Bound states of a network with four attractive vertices and three leads

The wires are AB, AJ, CE, EG, GJ, IJ of length 1; BC, BD, EF, FI, GH of length 2. Half-infinite leads start at C, D and I. A continuous ψ has the energy ∫ψ′² + Σαψ(vertex)², with α = −1 at C, D, I and J; α = 0 at E, G and H; α = 2 at A, B and F. Count the levels λ = −κ² below the continuum, and bound them.

Bounds on λ and κ are rounded outwards (lower ones down, upper ones up), and for the supersolution κ coth κℓ is rounded down and κ/sinh κℓ up. Percentages and factors come from the printed bounds, and are rounded up.

For given vertex values, named after the vertices, the least energy is approached with ψ linear on the wires and nearly constant on the leads:

4A² + 4B² + C²/2 − D²/2 + 5E²/2 + 3F² + 5G²/2 + H²/2 + I²/2 + 2J² − 2AB − 2AJ − BC − BD − 2CE − EF − 2EG − FI − GH − 2GJ − 2IJ
= −(1/2)(D + B)² + (1/2)(H − G)² + 4(A − B/4 − J/4)² + (17/4)(B − 2C/17 − J/17)² + (15/34)(C − 34E/15 − J/15)² + 3(F − E/6 − I/6)² + 2(G − E/2 − J/2)² − (7/20)(E + 5I/21 + 34J/21)² + (55/126)(I − 109J/55)² + (24/55)J².

With two negative squares, there are exactly two negative levels.

Cutting every wire at its midpoint lowers all levels, and forcing ψ = 0 at a vertex's neighbours raises the lowest. Either way, each attractive vertex is left at the centre of a star, whose κ solves one equation.

vertex | cut star | pinned star
C, I | κ[1 + tanh(κ/2) + tanh(κ)] = 1, κ ≤ 0.562 | unbound: Σ1/ℓ = 3/2 ≥ 1
D | κ[1 + tanh(κ)] = 1, κ ≤ 0.64 | κ[1 + coth(2κ)] = 1, κ ≥ 0.398
J | κ[3 tanh(κ/2)] = 1, κ ≤ 0.84 | unbound: Σ1/ℓ = 3 ≥ 1

So −0.706 ≤ λ₁ ≤ −0.158.

For given vertex values, the least energy plus κ²∫ψ² is a quadratic form. Its matrix Q has the diagonal α + κ×(leads) + Σκ coth κℓ and the off-diagonals −κ/sinh κℓ. At κ = 0.44, (κ coth κℓ, κ/sinh κℓ) is (1.063, 0.969) for ℓ = 1; (0.622, 0.441) for ℓ = 2. Rounded down and applied to (4, 7, 8, 50, 6, 2, 6, 5, 8, 8), Q gives

A: 4.126×4 − 0.969×(7 + 8) = 1.969
B: 4.307×7 − 0.969×4 − 0.441×(8 + 50) = 0.695
C: 1.125×8 − 0.441×7 − 0.969×6 = 0.099
D: 0.062×50 − 0.441×7 = 0.013
E: 2.748×6 − 0.969×(8 + 6) − 0.441×2 = 2.04
F: 3.244×2 − 0.441×(6 + 8) = 0.314
G: 2.748×6 − 0.969×(6 + 8) − 0.441×5 = 0.717
H: 0.622×5 − 0.441×6 = 0.464
I: 1.125×8 − 0.441×2 − 0.969×8 = 0.366
J: 2.189×8 − 0.969×(4 + 6 + 8) = 0.07

Such a positive vector with no negative row (a supersolution) makes Q positive semidefinite, so λ₁ ≥ −0.1936. In general Q has one negative pivot for each level below −κ². Take the pivots from A to J.

At κ = 0.435 they are 4.12, 4.07, 1.07, 0.0051, 1.50, 3.11, 2.09, 0.527, 1.05, 0.093, and at 0.434 the negative one is J's −0.24, so −0.18923 ≤ λ₁ ≤ −0.18835.
At κ = 0.318 they are 4.07, 3.93, 0.861, −0.176, 1.53, 2.99, 1.97, 0.455, 0.843, 0.0039, and at 0.317 the negative ones are D's −0.18 and J's −0.0015, so −0.10113 ≤ λ₂ ≤ −0.10048.

Against those upper bounds, κ² of the deepest cut stars overstates the binding energies by at most a factor of 3.8 and a factor of 4.1, and the supersolution, with κ set just above the numerical ground state's, overstates the first by at most 2.8%.

With R the inverse of the zero-energy form's matrix, changing one α by −1/Rᵥᵥ makes that form singular, and a level passes through zero.

vertex | α | Rᵥᵥ | the count becomes
A | 2 | 7/24 | 3 for α < −10/7 ≈ −1.43
B | 2 | 5/8 | 3 for α < 2/5
C | −1 | 919/24 | 3 for α < −943/919 ≈ −1.03
D | −1 | −11/8 | 1 for α ≥ −3/11 ≈ −0.273
E | 0 | 175/24 | 3 for α < −24/175 ≈ −0.137
F | 2 | 7/24 | 3 for α < −10/7 ≈ −1.43
G | 0 | 1/2 | 3 for α < −2
H | 0 | 5/2 | 3 for α < −2/5
I | −1 | 271/24 | 3 for α < −295/271 ≈ −1.09
J | −1 | 55/24 | 3 for α < −79/55 ≈ −1.44